The Hartree–Fock weight in 3-borylaniline, from energy moments

3-Borylaniline, C₆H₈BN, is the planar ring C(NH₂)–CH–C(BH₂)–CH–CH–CH, numbered 1 to 6 in that order, with N7 on C1 and B8 on C3. The ring atoms lie on a circle in the yz plane, with z pointing from its centre to C1 and numbers increasing from +z towards +y, and outside bonds are radial (120° angles within substituents). It has C1–C2 = 1.41, C2–C3 = 1.41, C3–C4 = 1.41, C4–C5 = 1.40, C5–C6 = 1.40, C6–C1 = 1.41, C1–N7 = 1.38, C3–B8 = 1.54, N–H = 1.01, C–H = 1.09 and B–H = 1.19 Å. Ĥ is the Coulomb Hamiltonian of 8 π electrons (48 more are frozen) in 8 orbitals: π₁² π₂² π₃² π₄² of Hartree–Fock (RHF) in cc-pVDZ, and the 4 virtual π combinations closest to the STO-3G space. Its rounded integrals define a finite-basis problem, not the continuum one. Energies are in mEh, with totals counted from E(RHF) = −311.010 Eh. The Fock levels are π₁ −531 (31% on N7), π₂ −442 (39% on N7), π₃ −339 (26% on C6), π₄ −283 (26% on C4), π₅ 158 (50% on B8), π₆ 256 (29% on C5), π₇ 322 (37% on B8) and π₈ 486 (23% on C3). Percentages are uncertified weights of orbitals on atoms and, below, of vectors in excitations i → a of the RHF determinant (only the largest are listed).

ψ is the lowest of 1764 ¹A′ states (in Cs), with energy E₀. Bound w = |⟨Φ|ψ⟩|², for the RHF determinant Φ, from its Lanczos coefficients a_k (diagonal) and b_k, which encode its energy moments, and a sharp floor under the second level. Bounds are rounded outwards. Widths are taken from the printed bounds; other table entries, intermediate steps and diagnostics use unrounded values.

As exceptions, (V/D)², the share of the variance and the share of the slack come from the printed numbers.

The second ¹A′ level (53% π₄ → π₅), rounded down, is β = 154. A verified Cholesky factorization of Ĥ − β plus a rank-one term proves that only ψ lies below it (this step needs the whole matrix, and is not timed below). So w is Φ's whole weight below 154. These are the heaviest excitations in ψ, each with the norm V and mean energy D of its part of ĤΦ, and the first-order weight (V/D)² (all uncertified):
excitation | coupling V | energy D | (V/D)² | weight in ψ
π₃ π₄ → π₅ π₆ | 64 | 691 | 0.0086 | 0.0094
π₄² → π₆² | 59 | 676 | 0.0076 | 0.0076
π₃² → π₅² | 46 | 703 | 0.0043 | 0.0056
π₃ π₄ → π₆ π₇ | 53 | 830 | 0.0041 | 0.0040
π₃² → π₅ π₇ | 36 | 921 | 0.0015 | 0.0033

Their V² make up 27% of the variance, b₁² = 225.64². With a₁ = 0, Cantelli's inequality gives w ≥ 154²/(154² + 225.64²) ≈ 0.317. Next, a₂ = 875.76, so the Ritz values are 437.88 ∓ √(437.88² + 225.64²) = −54.72 and 930.48. As E₀ is below the first, averaging (Ĥ − 930.48)² in Φ gives w ≤ (225.64² + 930.48²)/985.20² ≈ 0.945 (Gauss). For the other side, the pivots of the Lanczos matrix minus β start from d₁ = −154, with d₂ = 875.76 − 154 + 225.64²/154 = 1052.4. Closing the chain with a* = β + b₂²/d₂ = 154 + 400.91²/1052.4 = 306.7 makes β an eigenvalue, with the levels −90.6, 154 and 1119.1 (Gauss–Radau) and the lowest eigenvector (1, −0.4016, 0.4052). No spectrum with these moments has less weight below β (Chebyshev–Markov–Stieltjes), so w ≥ 1/(1 + 0.4016² + 0.4052²) ≈ 0.754.

Repeating this for 9 steps (27 ms to find a_k and b_k), the lowest levels also enclose E₀ (Lehmann, Ritz). The last column uses the uncertified w = 0.91231:
k | a_k | b_k | d_k | a* | E₀ ≥ | E₀ ≤ | w ≥ | w ≤ | width/(1 − w)
1 | 0 | 226 | −154 | −177 | −330.7 | 0 | 0.317 | 1 | 7.8
2 | 876 | 401 | 1052 | 307 | −90.7 | −54.7 | 0.754 | 0.945 | 2.2
3 | 1261 | 630 | 954 | 570 | −70.7 | −62.3 | 0.862 | 0.924 | 0.71
4 | 1757 | 702 | 1186 | 569 | −66.0 | −64.0 | 0.898 | 0.916 | 0.21
5 | 1838 | 766 | 1269 | 616 | −64.88 | −64.43 | 0.9085 | 0.9132 | 0.054
6 | 2198 | 974 | 1581 | 754 | −64.63 | −64.51 | 0.9112 | 0.9127 | 0.017
7 | 2123 | 1046 | 1369 | 953 | −64.571 | −64.532 | 0.91194 | 0.91245 | 0.0058
8 | 2389 | 1090 | 1436 | 982 | −64.554 | −64.540 | 0.91217 | 0.91237 | 0.0023
9 | 2644 | 1207 | 1662 | 1030 | −64.5472 | −64.5425 | 0.912262 | 0.912336 | 0.00084

At k = 3, 81% of the slack is in the lower bound, whose spectrum puts 0.083 at 154. The true second level has 2.1×10⁻⁶, and the heaviest excited levels have 0.021 at 428 (12% π₁ → π₆), 0.0055 at 479 (27% π₁ → π₆) and 0.011 at 559 (14% π₃² → π₅ π₆), uncertified. Lowering β to 45 or −21 would leave w ≥ 0.744 or 0.365. Knowing E₀ = −64.54 would give Eckart's w ≥ 154/218.54 ≈ 0.704, and Gordon's w ≤ 1/(1 + (64.54/225.64)²) ≈ 0.925, and then [0.884, 0.915] at k = 2, [0.9060, 0.9128] at k = 3 and [0.9109, 0.9125] at k = 4.